The order of the levels of a harmonic trap with a Gaussian plug

In the continuum in three dimensions, H = −½∇² + V(r) (ħ = 1, unit mass), with V(r) = r²/2 + 20e^(−2r²). A level's label starts with its number of radial nodes plus one. In what order do the lowest levels come, and how short a proof does each step have?

Bounds are rounded outwards (lower ones down, upper ones up), and each staircase's heights away from the curve that it bounds, sometimes with an extra margin. Gaps between levels come from the printed numbers.

At a fixed energy ε, the reduced radial function obeys w″ = Qw, with Q = ℓ(ℓ + 1)/r² + 2(V − ε). By Sturm's theorem its zeros count the sector's levels below ε, and raising Q can only remove zeros. So a staircase above Q can prove that one level is below ε, and a staircase below Q that the next is above. The table lists consecutive levels from a validated integration, with the running number of states, not counting spin. It then gives the uncertified kinetic energy, the gap to the next level, between the middles of their intervals and relative to the lower one's kinetic energy, a separating ε, and the fewest steps found for the two staircases, with at most 60 each and round radii.

level | E between | states | ⟨T⟩ | gap | ε | steps
1s | 2.7084 and 2.7085 | 1 | 0.643 | 60% | 2.9 | 20 + 13
1p | 3.0926 and 3.0927 | 4 | 0.998 | 67% | 3.4 | 14 + 6
1d | 3.762 and 3.763 | 9 | 1.54 | 55% | 4.2 | 10 + 4
1f | 4.606 and 4.607 | 16 | 2.12 | 18% | 4.8 | 18 + 26
2s | 4.996 and 4.997 | 17 | 1.65 | 21% | 5.2 | 30 + 37
2p | 5.341 and 5.342 | 20 | 1.98 | 10% | 5.48 | 45 + 42
1g | 5.540 and 5.541 | 29 | 2.68 | 15% | 5.7 | 20 + 20
2d | 5.943 and 5.944 | 34 | 2.48 | 23% | 6.3 | 18 + 9
1h | 6.514 and 6.515 | 45 | 3.22 | – | – | –

Two of these pairs of staircases are written out below. On a step of height ±k², let a be k times its length. Then y = w′/w becomes k(y + k tanh a)/(k + y tanh a) for +k², and k(y − k tan a)/(k + y tan a) for −k². w starts at zero, and the last step adds a zero if it's entered with y < −k. A wall is an infinitely high step, which starts w at zero or ends the count. Each row gives the radius where a step ends, its height (proved in interval arithmetic), a, the new y and the zeros so far. The proof itself uses unrounded a and y.

For 1g < 5.7, Q = 20/r² − 11.4 + r² + 40e^(−2r²), and a staircase above Q must give at least one zero:
r | height | a | y | zeros
0.83 | wall | – | ∞ | 0
1.1 | 28.41 | 1.439 | 5.965 | 0
1.25 | 9.9 | 0.4720 | 4.008 | 0
1.4 | 4.73 | 0.3262 | 2.969 | 0
1.5 | 1.56 | 0.1249 | 2.412 | 0
1.6 | 0.19 | 0.04359 | 1.959 | 0
1.7 | −0.78 | 0.08832 | 1.572 | 0
1.8 | −1.46 | 0.1208 | 1.231 | 0
1.95 | −1.92 | 0.2078 | 0.7904 | 0
2.3 | −2.31 | 0.5320 | −0.07969 | 0
2.45 | −2.06 | 0.2153 | −0.3984 | 0
2.6 | −1.68 | 0.1944 | −0.6957 | 0
2.7 | −1.36 | 0.1166 | −0.8949 | 0
2.85 | −0.81 | 0.1350 | −1.176 | 0
3 | −0.17 | 0.06185 | −1.459 | 0
3.2 | 0.8 | 0.1789 | −1.829 | 0
3.4 | 1.9 | 0.2757 | −2.267 | 0
3.7 | 3.76 | 0.5817 | −3.231 | 0
4.4 | 9 | 2.100 | 7.073 | 1
∞ | wall | – | – | 1

For 2d > 5.7, Q = 6/r² − 11.4 + r² + 40e^(−2r²), and a staircase below Q must give at most one zero:
r | height | a | y | zeros
0.68 | 17.9 | 2.877 | 4.258 | 0
0.82 | 8.61 | 0.4108 | 3.451 | 0
0.92 | 3.89 | 0.1972 | 2.860 | 0
1 | 1.01 | 0.08040 | 2.394 | 0
1.1 | −1.68 | 0.1296 | 1.794 | 0
1.2 | −3.55 | 0.1884 | 1.214 | 0
1.3 | −4.8 | 0.2191 | 0.6464 | 0
1.4 | −5.59 | 0.2364 | 0.07197 | 0
2.25 | −6.32 | 2.137 | 4.218 | 1
2.45 | −5.16 | 0.4543 | 1.630 | 1
2.6 | −4.4 | 0.3146 | 0.7563 | 1
2.75 | −3.76 | 0.2909 | 0.1575 | 1
2.85 | −3.05 | 0.1746 | −0.1483 | 1
2.95 | −2.54 | 0.1594 | −0.4106 | 1
3.1 | −2.01 | 0.2127 | −0.7646 | 1
3.2 | −1.17 | 0.1082 | −0.9554 | 1
3.4 | −0.58 | 0.1523 | −1.328 | 1
3.6 | 0.67 | 0.1637 | −1.622 | 1
3.9 | 2.02 | 0.4264 | −1.942 | 1
∞ | 4.2 | – | k ≈ 2.049 | 1

For 2d < 6.3, Q = 6/r² − 12.6 + r² + 40e^(−2r²), and a staircase above Q must give at least two zeros:
r | height | a | y | zeros
0.55 | wall | – | ∞ | 0
0.81 | 29.39 | 1.410 | 6.109 | 0
0.97 | 7.98 | 0.4520 | 3.813 | 0
1.1 | 0.82 | 0.1177 | 2.624 | 0
1.2 | −2.87 | 0.1694 | 1.846 | 0
1.3 | −4.74 | 0.2177 | 1.149 | 0
1.45 | −5.99 | 0.3671 | 0.1756 | 0
2 | −7.04 | 1.459 | −14.78 | 0
2.55 | −5.17 | 1.251 | 1.163 | 1
2.7 | −4.48 | 0.3175 | 0.3961 | 1
2.85 | −3.73 | 0.2897 | −0.1693 | 1
3 | −2.93 | 0.2568 | −0.6352 | 1
3.2 | −1.77 | 0.2661 | −1.147 | 1
3.4 | −0.52 | 0.1442 | −1.628 | 1
3.6 | 0.83 | 0.1822 | −2.159 | 1
3.9 | 3.01 | 0.5205 | −3.281 | 1
4.7 | 9.77 | 2.501 | 5.519 | 2
∞ | wall | – | – | 2

For 1h > 6.3, Q = 30/r² − 12.6 + r² + 40e^(−2r²), and a staircase below Q must give no zeros:
r | height | a | y | zeros
1.3 | 8.2 | 3.723 | 2.867 | 0
1.55 | 2.61 | 0.4039 | 2.075 | 0
1.75 | 0.34 | 0.1166 | 1.516 | 0
1.95 | −0.89 | 0.1887 | 1.022 | 0
2.75 | −1.65 | 1.028 | −0.4768 | 0
3 | −1.08 | 0.2598 | −0.8576 | 0
3.3 | −0.27 | 0.1559 | −1.268 | 0
3.7 | 1.04 | 0.4079 | −1.683 | 0
∞ | 3.28 | – | k ≈ 1.811 | 0